Which of these steps are valid? Checking proposed lower bounds for the ¹P° energy of Ba⁴⁸⁺

In Ba⁴⁸⁺, N = 8 electrons move around a fixed nucleus of charge Z = 56. In atomic units their nonrelativistic Hamiltonian is H = Σ h_i + Σ 1/r_ij, with h = −½∇² − Z/r and the second sum over the 28 pairs. We bound E, the lowest energy with total spin S = 0, orbital angular momentum L = 1 and odd parity, in the continuum and not just in a basis set. H conserves those and the z components of S and L, so we fix them all. States and levels of H always mean those of this sector. Working is shown rounded, but the final bounds have been verified in interval arithmetic from the exact integrals. Bounds on E are rounded outwards, and other bounds may be too. Some working uses unrounded values, so its last digits may not match, and a number printed as zero may only be small.

Shells and pairs
The levels of h are −Z²/2n², which is −1568 for the K shell (1s) and −392 for the L shell (2s and 2p). Call everything orthogonal to them external, or X. There h ≥ −Z²/18 = −174.2. The lowest occupation of the shells is K²L⁶, with a one-electron energy of −(7/4)Z² = −5488. Its only ¹P° term comes from the configuration 1s² 2s 2p⁵. Call it Φ. Here are the hydrogenic pair states, with the mean number of pairs that Φ has in each.
pair | number | ⟨r₁₂⟩ | ⟨1/r₁₂⟩
1s² ¹S | 1 | 0.03906 | 35.00
1s2s ¹S | 1/2 | 0.1102 | 12.98
1s2s ³S | 3/2 | 0.1118 | 10.52
1s2p ¹P° | 5/2 | 0.09122 | 14.55
1s2p ³P° | 15/2 | 0.09610 | 12.64
2s² ¹S | 0 | 0.1512 | 8.422
2s2p ¹P° | 2 | 0.1201 | 10.72
2s2p ³P° | 3 | 0.1590 | 7.438
2p² ¹S | 2/3 | 0.1220 | 12.14
2p² ³P | 6 | 0.1289 | 9.188
2p² ¹D | 10/3 | 0.1261 | 10.37
The pairs 2s² ¹S and 2p² ¹S have the same symmetry. The element between them is 0.03371 for r₁₂.

The upper bound
Summed over the pairs, the repulsion is 35.00 + (1/2)·12.98 + (3/2)·10.52 + (5/2)·14.55 + (15/2)·12.64 + 2·10.72 + 3·7.438 + (2/3)·12.14 + 6·9.188 + (10/3)·10.37 = 330.0, so the hydrogenic state has the energy −5158.0. With Z − q in place of Z in its orbitals, it has −(7/4)(Z² − q²) + 5.893(Z − q). That is least at q = 1.68, and gives E ≤ −5162.9. Hydrogenic orbitals with the separate charges 55.6 for 1s, 53.9 for 2s and 52.7 for 2p, made orthogonal in order of n, give E ≤ −5165.9.

A valid lower bound to start from
Bazley's inequality says that 1/r₁₂ ≥ Π(Π r₁₂ Π)⁻¹Π for any projector Π on pair states. For each pair we may choose Π according to where the other electrons are, since that commutes with everything that acts on the pair. Take Π to project on the KK, KL or LL pair states, whichever makes the number of K electrons 2. The resulting Hamiltonian conserves the occupation of the shells. With two K electrons, each pair within the K and L shells keeps a repulsion of 1/⟨r₁₂⟩. The exception is 2s² ¹S with 2p² ¹S, whose 2 × 2 matrix has to be inverted. That gives them 7.050 and 8.735, with −1.948 between them. All other pairs keep nothing.

Φ keeps a repulsion of 25.60 + (1/2)·9.075 + (3/2)·8.943 + (5/2)·10.96 + (15/2)·10.41 + 2·8.325 + 3·6.288 + (2/3)·8.735 + 6·7.758 + (10/3)·7.927 = 263.3, which gives an energy of −5224.7. Each other occupation that occurs in the sector has a floor under its energy.
occupation | one-electron energy ≥ | lowest term | repulsion kept | floor
K²L⁵X | −5270.2 | 1s² 2s² 2p³ ²D° | 196.1 | −5074.1
K²L⁴X² | −5052.4 | 1s² 2s² 2p² with 1s² 2p⁴ ³P | 145.6 | −4906.9
Of the remaining occupations that symmetry doesn't rule out, K²L³X³ has the lowest floor, −4731.7.
So −5224.7 ≤ E ≤ −5165.9. Here, as exercises, are some proposals for other steps that a proof might take. We set them knowing the answers, and any of them may be wrong on purpose. An operator inequality has to hold in every state, so one test function can refute it, but only an argument can confirm it.

Proposal 1
Let the pair state ψ = 1s2s ³S keep more, at the price of an attraction in every other pair state: 1/r₁₂ ≥ 10.3|ψ⟩⟨ψ| − κ(1 − |ψ⟩⟨ψ|), with κ = 50.
Check: This gives up 10.52 − 10.3 = 0.224 in ψ. Test it on f = [1 + c(r₁₂ − ⟨r₁₂⟩)]ψ, which keeps the electrons further apart and has ⟨ψ|f⟩ = 1. With u = ⟨r₁₂⟩⟨1/r₁₂⟩ − 1 = 0.177, its repulsion is ⟨1/r₁₂⟩ − 2cu + c²u⟨r₁₂⟩, and its weight outside ψ is c² times the variance of r₁₂, which is 0.00185. At the worst c, 1.58, we find that ψ must give up at least 0.177²/(0.177·0.112 + 50·0.00185) = 0.279. So the step is false. For a sufficient condition, the Schur complement shows that it is enough to give up 1/(1/Δ + κ/σ²), where Δ = ⟨1/r₁₂⟩ − 1/⟨r₁₂⟩ = 1.58 and σ² = 24.9 is the variance of 1/r₁₂. That comes to 0.378, so the step becomes valid with 10.1 in place of 10.3.

Proposal 2
For ψ = 2s2p ³P°, raise Bazley's inequality to the power 2, which gives 1/r₁₂² ≥ |ψ⟩⟨ψ|/⟨r₁₂⟩².
Check: Powers above 1 needn't preserve an inequality between operators that don't commute. Test it on f = r₁₂²ψ. The left side is ⟨r₁₂²⟩ = 0.0287, and the right side is 0.0287²/0.159² = 0.0326. So the step is false. The largest valid coefficient is 1/⟨r₁₂²⟩ = 34.8.

Proposal 3
Give both ψ = 2p² ³P and the excited pair ψ′ = 2p3p ³P some repulsion, with 1/r₁₂ ≥ 7|ψ⟩⟨ψ| + 2.5|ψ′⟩⟨ψ′|.
Check: The mean distances are 0.1289 and 0.2405, whose inverses are 7.76 and 4.16, so each term would be valid alone. But the two states have the same symmetry, and r₁₂ has an element of size 0.0347 between them. The sum is valid exactly if the 2 × 2 matrix of r₁₂ is at most diag(1/7, 1/2.5). The diagonal margins are 0.0140 and 0.160, and their geometric mean, 0.0472, has to be at least that element. So the step is valid. The second coefficient could go up to 3.06.

Proposal 4
Turn a pair term into a one-electron term. If there are n L electrons, the number of pairs among them is at least 4.5n − 11.5.
Check: There are n(n − 1)/2 pairs. In Φ that is 15, against 15.5. Completing the square for any real n would need the constant 5²/2 = 12.5. But n is a whole number, and 4.5n − n(n − 1)/2 is then at most 12.5, which it reaches at n = 5. So the step is false.

Proposal 5
Use Onsager's inequality, Σ 1/r_ij ≥ Σ (w∗σ)(r_i) − ½∫σ(w∗σ) − Nw(0)/2 for any charge σ, with w(r) = (1 − exp(−r²/0.068²))/r.
Check: This w is at most 1/r. The argument also needs the w-energy of the electrons minus σ to be nonnegative, so the Fourier transform of w must be nonnegative. That would make w largest at 0. But w(0) = 0, and two opposite unit charges a distance 0.068 apart have the energy w(0) − w(0.068) = −9.30. So the argument is false.

Proposal 6
Suppose that an outer electron feels the screening potential 4.9/(r + 0.013). Make its levels exactly solvable, with 4.9/(r + 0.013) ≥ 3.9/r − 0.03/r².
Check: Multiplied by r²(r + 0.013), this says that 1.00r² − 0.0207r + 0.000390 ≥ 0. That needs 0.0207 to be at most 2√(1.00·0.000390) = 0.0395. So the step is valid. The last term lowers (l + ½)² by 0.06, to 2.19 for l = 1. So the 2p level is at least −(56 − 3.9)²/2(0.5 + √2.19)², or −347.

Proposal 7
Replace the repulsion by a simpler function, with 1/r₁₂ ≥ 11 − 250r₁₂².
Check: The function 1/r + 250r² is least where r³ = 1/(2·250), or r = 0.126, and there it is 3/2r = 11.9. That has to be at least 11, so the step is valid. Summed over the pairs of Φ, the right side has the mean 28·11 − 250·0.449 = 196, against the 263 that Bazley's inequality keeps.

Proposal 8
Carry our bound over to the same term of Y³¹⁺ by scaling, which gives −5224.7·(39/56)² = −2534.1.
Check: With lengths in units of 1/Z, H/Z² is a fixed one-electron operator plus 1/Z times the repulsion. So E/Z² can only fall as Z rises, and a lower bound on it carries over to smaller charges only. A trial state for Y³¹⁺, with the charges 38.6 for 1s, 36.9 for 2s and 35.7 for 2p, made orthogonal in order of n, has the energy −2439.9. So the step is valid, and leaves a window of 94.1.